Temple's bound as a function of the coupling for a perturbed oscillator on the line

(a) A particle on the line has H = −d²/dx² + V with V = x² + gP and P = 2x⁴ − x³ (ħ²/2m = 1). E₀ is its lowest energy. Enclose E₀ by explicit functions of a small g ≥ 0.
(b) As in (a), with P = x⁴ − 2x³.

Bounds are rounded outwards (lower ones down, upper ones up). Percentage gaps come from the rounded numbers as printed.

(a) At g = 0, φ = e^(−x²/2) has energy 1 and the next level is 3. As
  P + 1/8 = 2x⁴ − x³ + 1/8 = (x − 3/8)²[2(x + 1/8)² + 1/16] + 229/2048 ≥ 0
the next level stays at or above 3 − g/8. Averaging over the normalized φ², x is Gaussian with mean 0 and variance 1/2, so ⟨x⟩ = 0, ⟨x²⟩ = 1/2, ⟨x³⟩ = 0, ⟨x⁴⟩ = 3/4, ⟨x⁵⟩ = 0, ⟨x⁶⟩ = 15/8, ⟨x⁷⟩ = 0, ⟨x⁸⟩ = 105/16, ⟨x⁹⟩ = 0, ⟨x¹⁰⟩ = 945/32, ⟨x¹¹⟩ = 0, ⟨x¹²⟩ = 10395/64, ⟨x¹³⟩ = 0, ⟨x¹⁴⟩ = 135135/128, ⟨x¹⁵⟩ = 0 and ⟨x¹⁶⟩ = 2027025/256. Then
  ⟨P⟩ = ⟨2x⁴ − x³⟩ = 3/2
  ⟨P²⟩ = ⟨4x⁸ − 4x⁷ + x⁶⟩ = 105/4 + 15/8 = 225/8
so for g < 16/13, Temple's inequality puts E₀ between η = 1 + 3g/2 and η − (207/8)g²/(2 − 13g/8).

The state ψ = (1 + gh)φ with h = −x⁴/4 + x³/6 − 3x²/4 + x/2 + 9/16 has ⟨h⟩ = 0 and cancels the first order, leaving (H − η)ψ = g²Rφ with R = (P − 3/2)h = −x⁸/2 + 7x⁷/12 − 5x⁶/3 + 7x⁵/4 + x⁴ − 13x³/16 + 9x²/8 − 3x/4 − 27/32. Here
  ⟨h²⟩ = ⟨x⁸/16 − x⁷/12 + 29x⁶/72 − x⁵/2 + 43x⁴/96 − 9x³/16 − 19x²/32 + 9x/16 + 81/256⟩ = 105/256 + 145/192 + 43/128 − 19/64 + 81/256 = 73/48
  ⟨R⟩ = ⟨−x⁸/2 + 7x⁷/12 − 5x⁶/3 + 7x⁵/4 + x⁴ − 13x³/16 + 9x²/8 − 3x/4 − 27/32⟩ = −105/32 − 25/8 + 3/4 + 9/16 − 27/32 = −95/16
  ⟨hR⟩ = ⟨x¹²/8 − 11x¹¹/48 + 8x¹⁰/9 − 101x⁹/72 + 125x⁸/96 − 139x⁷/96 − 59x⁶/48 + 79x⁵/32 − 77x⁴/128 + 135x³/256 + 57x²/64 − 27x/32 − 243/512⟩ = 10395/512 + 105/4 + 4375/512 − 295/128 − 231/512 + 57/128 − 243/512 = 837/16
  ⟨R²⟩ = ⟨x¹⁶/4 − 7x¹⁵/12 + 289x¹⁴/144 − 133x¹³/36 + 275x¹²/72 − 185x¹¹/48 − 75x¹⁰/32 + 397x⁹/48 − 45x⁸/8 + 245x⁷/64 + 793x⁶/256 − 201x⁵/32 + 51x⁴/64 − 81x³/256 − 171x²/128 + 81x/64 + 729/1024⟩ = 2027025/1024 + 4339335/2048 + 317625/512 − 70875/1024 − 4725/128 + 11895/2048 + 153/256 − 171/256 + 729/1024 = 295617/64
So the squared norm is N = 1 + 73g²/48, and the form of H − η is q = 837g³/16 − 95g²/16. With Δ = 2 − 13g/8, Temple's inequality reads (Δq − g⁴⟨R²⟩)/(ΔN − q) ≤ E₀ − η ≤ q/N while ΔN > q, that is
  (−95g²/8 + 14627g³/128 − 602115g⁴/128)/(2 − 13g/8 + 431g²/48 − 21037g³/384) ≤ E₀ − η ≤ (837g³/16 − 95g²/16)/(1 + 73g²/48)
Both sides start with the second-order term −95g²/16.

At three couplings, the last bounds on E₀ and their gap as a share of the second-order term are
g | lower | upper | numerical (uncertified) | size of that term | gap
1/101 | 1.0142980 | 1.0143203 | 1.0143146 | 0.000582 | 3.8%
1/40 | 1.03369 | 1.03461 | 1.03442 | 0.00371 | 25%
1/20 | 1.0518 | 1.0668 | 1.0643 | 0.0148 | 101%

(b) At g = 0, φ = e^(−x²/2) has energy 1 and the next level is 3. As
  P + 7/4 = x⁴ − 2x³ + 7/4 = (x − 3/2)²[(x + 1/2)² + 1/2] + 1/16 ≥ 0
the next level stays at or above 3 − 7g/4. Averaging over the normalized φ², x is Gaussian with mean 0 and variance 1/2, so ⟨x⟩ = 0, ⟨x²⟩ = 1/2, ⟨x³⟩ = 0, ⟨x⁴⟩ = 3/4, ⟨x⁵⟩ = 0, ⟨x⁶⟩ = 15/8, ⟨x⁷⟩ = 0, ⟨x⁸⟩ = 105/16, ⟨x⁹⟩ = 0, ⟨x¹⁰⟩ = 945/32, ⟨x¹¹⟩ = 0, ⟨x¹²⟩ = 10395/64, ⟨x¹³⟩ = 0, ⟨x¹⁴⟩ = 135135/128, ⟨x¹⁵⟩ = 0 and ⟨x¹⁶⟩ = 2027025/256. Then
  ⟨P⟩ = ⟨x⁴ − 2x³⟩ = 3/4
  ⟨P²⟩ = ⟨x⁸ − 4x⁷ + 4x⁶⟩ = 105/16 + 15/2 = 225/16
so for g < 4/5, Temple's inequality puts E₀ between η = 1 + 3g/4 and η − (27/2)g²/(2 − 5g/2).

The state ψ = (1 + gh)φ with h = −x⁴/8 + x³/3 − 3x²/8 + x + 9/32 has ⟨h⟩ = 0 and cancels the first order, leaving (H − η)ψ = g²Rφ with R = (P − 3/4)h = −x⁸/8 + 7x⁷/12 − 25x⁶/24 + 7x⁵/4 − 13x⁴/8 − 13x³/16 + 9x²/32 − 3x/4 − 27/128. Here
  ⟨h²⟩ = ⟨x⁸/64 − x⁷/12 + 59x⁶/288 − x⁵/2 + 283x⁴/384 − 9x³/16 + 101x²/128 + 9x/16 + 81/1024⟩ = 105/1024 + 295/768 + 283/512 + 101/256 + 81/1024 = 581/384
  ⟨R⟩ = ⟨−x⁸/8 + 7x⁷/12 − 25x⁶/24 + 7x⁵/4 − 13x⁴/8 − 13x³/16 + 9x²/32 − 3x/4 − 27/128⟩ = −105/128 − 125/64 − 39/32 + 9/64 − 27/128 = −65/16
  ⟨hR⟩ = ⟨x¹²/64 − 11x¹¹/96 + 107x¹⁰/288 − 131x⁹/144 + 1325x⁸/768 − 379x⁷/192 + 169x⁶/96 − 41x⁵/64 − 1637x⁴/1024 + 135x³/512 − 303x²/512 − 27x/64 − 243/4096⟩ = 10395/4096 + 11235/1024 + 46375/4096 + 845/256 − 4911/4096 − 303/1024 − 243/4096 = 1701/64
  ⟨R²⟩ = ⟨x¹⁶/64 − 7x¹⁵/48 + 173x¹⁴/288 − 119x¹³/72 + 2035x¹²/576 − 1025x¹¹/192 + 695x¹⁰/128 − 167x⁹/48 − 825x⁸/512 + 1265x⁷/256 − 1249x⁶/512 + 159x⁵/128 + 2031x⁴/1024 − 81x³/1024 + 909x²/2048 + 81x/256 + 729/16384⟩ = 2027025/16384 + 2597595/4096 + 2350425/4096 + 656775/4096 − 86625/8192 − 18735/4096 + 6093/4096 + 909/4096 + 729/16384 = 378543/256
So the squared norm is N = 1 + 581g²/384, and the form of H − η is q = 1701g³/64 − 65g²/16. With Δ = 2 − 5g/2, Temple's inequality reads (Δq − g⁴⟨R²⟩)/(ΔN − q) ≤ E₀ − η ≤ q/N while ΔN > q, that is
  (−65g²/8 + 1013g³/16 − 395553g⁴/256)/(2 − 5g/2 + 1361g²/192 − 23317g³/768) ≤ E₀ − η ≤ (1701g³/64 − 65g²/16)/(1 + 581g²/384)
Both sides start with the second-order term −65g²/16.

At three couplings, the last bounds on E₀ and their gap as a share of the second-order term are
g | lower | upper | numerical (uncertified) | size of that term | gap
1/69 | 1.010064 | 1.010098 | 1.010088 | 0.000853 | 4.0%
1/28 | 1.02157 | 1.02283 | 1.02253 | 0.00518 | 24%
1/14 | 1.0218 | 1.0427 | 1.0389 | 0.0207 | 101%